A lower bound worked in full for disulfur monoxide (SSO), (4e, 3o)

The model geometry is Cs, with these bond lengths in Å: S1–O 1.47; S1–S2 1.90. Angle: S2–S1–O 118°. H is the Coulomb Hamiltonian of 4 electrons in the 3 natural orbitals of a ¹A′ CASSCF/cc-pVDZ solution, with 18 inner orbitals (16 a′, 2 a″) kept full.

Orbitals (Cs labels; main atomic weights):
1 (a″): π(S1–O, S1–S2); S1 3p 57%, S2 3p 31%
2 (a″): nonbonding π; O 2p 58%, S2 3p 38%
3 (a″): π*(S1–O, S1–S2); S1 3p 40%, O 2p 29%

With E_pq = Σ_σ a†_pσ a_qσ, and leaving out the constant energy of the nuclei and inner orbitals, H = Σ h_pq E_pq + ½ Σ (pq|rs)(E_pq E_rs − δ_qr E_ps). The integrals below, rounded to whole millihartrees (mEh), define this finite model, whose lower bounds say nothing about the continuum. Those not related to them by permutation symmetry are zero.
h₁₁ = −1494, h₂₂ = −1432, h₃₃ = −1231, h₁₂ = −152, h₁₃ = −23, h₂₃ = 132
(11|11) = 372, (22|22) = 431, (33|33) = 396, (11|22) = 324, (11|33) = 349, (22|33) = 395
(12|12) = 88, (13|13) = 77, (23|23) = 150
(11|12) = 7, (11|13) = 37, (11|23) = 2, (12|13) = 16, (12|22) = 65, (12|23) = −99, (12|33) = 50, (13|22) = −44, (13|23) = 17, (13|33) = −5, (22|23) = −109, (23|33) = −76

Enclose its lowest singlet energy E by a trial state and a certificate short enough to check.

Energy bounds are rounded outwards (lower ones down, upper ones up), and floors on eigenvalues are rounded down. Gaps come from the printed energies.

The determinant Φ with occupations |220⟩ has E₀ = 2h₁₁ + 2h₂₂ + (11|11) + (22|22) + 4(11|22) − 2(12|12) = −3929. These orthogonal functions have its spin:
E₃₂²Φ/2, with coupling to Φ (23|23) = 150, lies −2h₂₂ + 2h₃₃ − (22|22) + (33|33) − 4(11|22) + 4(11|33) + 2(12|12) − 2(13|13) = 489 above it
E₃₁²Φ/2, with coupling to Φ (13|13) = 77, lies −2h₁₁ + 2h₃₃ − (11|11) + (33|33) − 4(11|22) + 4(22|33) + 2(12|12) − 2(23|23) = 710 above it
On Φ and these, H − E₀ has the lower triangle [0; 150, 489; 77, 88, 710]. The coefficients 1, −0.27, −0.07 give E ≤ −3929 − 49.3265/1.0778 ≤ −3974.76. Full CI, which is numerically exact, gives E ≤ −3974.768, so the correlation energy E₀ − E is 45.768 mEh.

On 4 electrons, H is a sum over pairs of K = (h + h′)/3 + v, where h and h′ act on the pair's two electrons and v is their repulsion. A singlet has on average 3 singlet and 3 triplet pairs. Each costs at least K's lowest eigenvalue for its spin (the D condition). The normalized pair 11 has 2×(−1494)/3 + 372 = −624.0, and 12 has (−1494 − 1432)/3 + 324 ± 88. Here are K's blocks, as rounded lower triangles, each with a floor on its eigenvalues that was proved by exact elimination.
Singlet 11, 12, 13, 22, 23, 33: [−624.0; −61.8, −563.3; 41.5, 62.0, −482.3; 88.0, 20.3, −140.0, −523.7; 22.6, −150.7, 16.3, −91.9, −342.7; 77.0, 24.0, −17.9, 150.0, −45.3, −424.7] ≥ −763.7
Triplet 12, 13, 23: [−739.3; 30.0, −636.3; −47.3, −17.7, −642.7] ≥ −762.4
So E ≥ −3×763.7 − 3×762.4 = −4578.3, a gap of 1319% of the correlation energy.

Holes give the Q condition. The full shell has the Fock elements F₁₁ = −1494 + 372 + 2×324 − 88 + 2×349 − 77 = 59, F₂₂ = −1432 + 431 + 2×324 − 88 + 2×395 − 150 = 199, F₃₃ = −1231 + 396 + 2×349 − 77 + 2×395 − 150 = 426, F₁₂ = 3, F₁₃ = 20 and F₂₃ = −65, and the energy tr(h + F) = −3473. Its 2 holes have −F for h and the same repulsion, and form one singlet pair.
Singlet 11, 12, 13, 22, 23, 33: [254.00; 5.66, 154.00; 24.04, 83.00, −59.00; 88.00, 87.68, −140.01, 33.00; 22.63, −163.00, 64.00, −62.23, −80.00; 77.00, 24.04, −35.36, 150.00, −15.56, −456.00] ≥ −501.77
So E ≥ −3473 − 501.77 = −3974.77, which is exact but for rounding, since any state of one pair is allowed.